Classical spins with Dzyaloshinskii–Moriya and Kitaev terms on the simple cubic lattice, with J₁, D₁, J₂ and K₂

The infinite simple cubic lattice consists of the integer points (x, y, z), with metric R² = x² + y² + z². Each site has a classical unit vector S in three dimensions, and each pair of class 1 has the energy J₁ S·S′ + D₁ n·(S×S′) and each pair of class 2 has the energy J₂ S·S′ + K₂ S_γS′_γ. For the separation (x, y, z) from S to S′, n is the shortest integer vector along it, and γ is the axis on which n vanishes.

class | R² | example | pairs per site
1 | 1 | (0,0,0) to (1,0,0) | 3
2 | 2 | (0,0,0) to (1,1,0) | 6

Bound the ground-state energy per site, E₀, for (J₁, D₁, J₂, K₂) = (−6, 6, 1, 1), (−2, −6, −3, 3), (5, −6, 1, 2) and (4, −1, 2, −1).

Decimal bounds are rounded outwards (lower ones down, upper ones up). Gaps come from the printed bounds.

The Luttinger–Tisza method relaxes |S| = 1 on every site to ⟨|S|²⟩ = 1 on average. The energy is then a quadratic form in Fourier modes, so E₀ ≥ min λ(k), where λ is the lowest eigenvalue of Λ = ½ Σ M e^(ik·r), summed over the separations r, with M the matrix of a bond S·MS′. Here k·r = ux + vy + wz. The nonzero upper entries are
Λ(x,x) = J₁(cos u + cos v + cos w) + 2J₂(cos u cos v + cos u cos w + cos v cos w) + 2K₂ cos v cos w
Λ(x,y) = D₁ i sin w
Λ(x,z) = −D₁ i sin v
Λ(y,y) = J₁(cos u + cos v + cos w) + 2J₂(cos u cos v + cos u cos w + cos v cos w) + 2K₂ cos u cos w
Λ(y,z) = D₁ i sin u
Λ(z,z) = J₁(cos u + cos v + cos w) + 2J₂(cos u cos v + cos u cos w + cos v cos w) + 2K₂ cos u cos v

Symmetric points of the zone, with some exact eigenvalues, are:
k₁ = (0°, 0°, 0°): 3J₁ + 6J₂ + 2K₂ (×3)
k₂ = (180°, 0°, 0°): J₁ − 2J₂ − 2K₂ (×2), J₁ − 2J₂ + 2K₂
k₃ = (180°, 180°, 0°): −J₁ − 2J₂ − 2K₂ (×2), 2K₂ − J₁ − 2J₂
k₄ = (180°, 180°, 180°): 6J₂ + 2K₂ − 3J₁ (×3)

For (−6, 6, 1, 1), the largest singular value of M is √72 in class 1 and 2 in class 2, so term by term E₀ ≥ −3·√72 − 6·2 ≥ −37.46.
In floating point, λ = −10, −10, 2, 26 at the symmetric points. The least found is −16.2389, at k = (51.9°, 51.9°, 51.9°). A grid of N steps along each reciprocal period misses at most B(2π/N)²/8, where B sums bounds on Λ's second derivatives in those phases. With B = 54, the grids N = 8, 64, 8192 (refined only where needed, in interval arithmetic) have the least λ = −16.0764, −16.2359, −16.23885, and so prove E₀ ≥ −20.3, −16.301, −16.2389, in 3 s.
Coplanar spins, optimized in the 7-site cell with periods (1,0,1), (0,1,1), (2,2,−3) (directions not listed), have energies per site, coupling by coupling, of (−11.2228, −8.1250, 2.3324, 0.7775) and E ≤ −16.2379. Coplanar spins at azimuth k·r on the site at r, with k = (−51.9°, 51.9°, 51.9°), all at polar angle 90° (as whenever none is given), turning right-handedly about (1,−1,−1) and averaged over a common phase, have energies (−11.1066, −8.1781, 2.2844, 0.7615) and E ≤ −16.2388. So −16.2389 ≤ E₀ ≤ −16.2388. Relative to the size of the upper bound, the gaps were 131% (terms) and 0.00062% (Luttinger–Tisza, all from the grid and rounding).

For (−2, −6, −3, 3), the largest singular value of M is √40 in class 1 and 3 in class 2, so term by term E₀ ≥ −3·√40 − 6·3 ≥ −36.98.
Here λ = −18, −2, 2, −6 at the symmetric points. The least found is −20, at k = (36.9°, 0°, 0°). With B = 42, the grids N = 8, 64, 8192 have the least λ = −19.8995, −19.9904, −20, and so prove E₀ ≥ −23.2, −20.042, −20.0001, in 0.5 s.
Coplanar spins, optimized in the 8-site cell with periods (1,0,0), (0,1,0), (0,0,8) (directions not listed), have energies (−5.41421, −4.24264, −14.48528, 4.24264) and E ≤ −19.8994. Coplanar spins with k = (36.9°, 0°, 0°), turning right-handedly about (1,0,0) and averaged over a common phase, have energies (−5.599369, −3.602521, −15.596216, 4.798108) and E ≤ −19.9999. So −20.0001 ≤ E₀ ≤ −19.9999. The gaps were 85% (terms) and 0.0010% (Luttinger–Tisza, all from the grid and rounding).

For (5, −6, 1, 2), the largest singular value of M is √61 in class 1 and 3 in class 2, so term by term E₀ ≥ −3·√61 − 6·3 ≥ −41.44.
Here λ = 25, −1, −11, −5 at the symmetric points. The least found is −14.7082, at k = (180°, 180°, 63.4°). With B = 57, the grids N = 8, 64, 8192 have the least λ = −14.3640, −14.7057, −14.7082, and so prove E₀ ≥ −18.8, −14.775, −14.7083, in 1 s.
Coplanar spins, optimized in the 6-site cell with periods (1,1,0), (1,−1,0), (1,0,3) (directions not listed), have energies (−7.5000, −5.1962, 0.00000004, −2.0000) and E ≤ −14.6961. Coplanar spins with k = (180°, 180°, 63.4°), turning right-handedly about (0,0,1) and averaged over a common phase, have energies (−7.76120, −5.36493, 0.20896, −1.79104) and E ≤ −14.7082. So −14.7083 ≤ E₀ ≤ −14.7082. The gaps were 182% (terms) and 0.00068% (Luttinger–Tisza, all from the grid and rounding).

For (4, −1, 2, −1), the largest singular value of M is √17 in class 1 and 2 in class 2, so term by term E₀ ≥ −3·√17 − 6·2 ≥ −24.37.
Here λ = 22, −2, −10, −2 at the symmetric points. The least found is −10, at k₃. With B = 36, the grids N = 8, 64, 8192 each have the least λ = −10, and so prove E₀ ≥ −12.8, −10.044, −10.0001, in 0.2 s.
Collinear spins with periods (1,0,0), (0,1,1), (0,1,−1), pointing along [1,0,0] at (0,0,0); [−1,0,0] at (0,1,0), have energies (−4, 0, −4, −2) and E = −10. So −10.0001 ≤ E₀ ≤ −10. The gaps were 144% (terms) and 0.0010% (Luttinger–Tisza, all from the grid and rounding).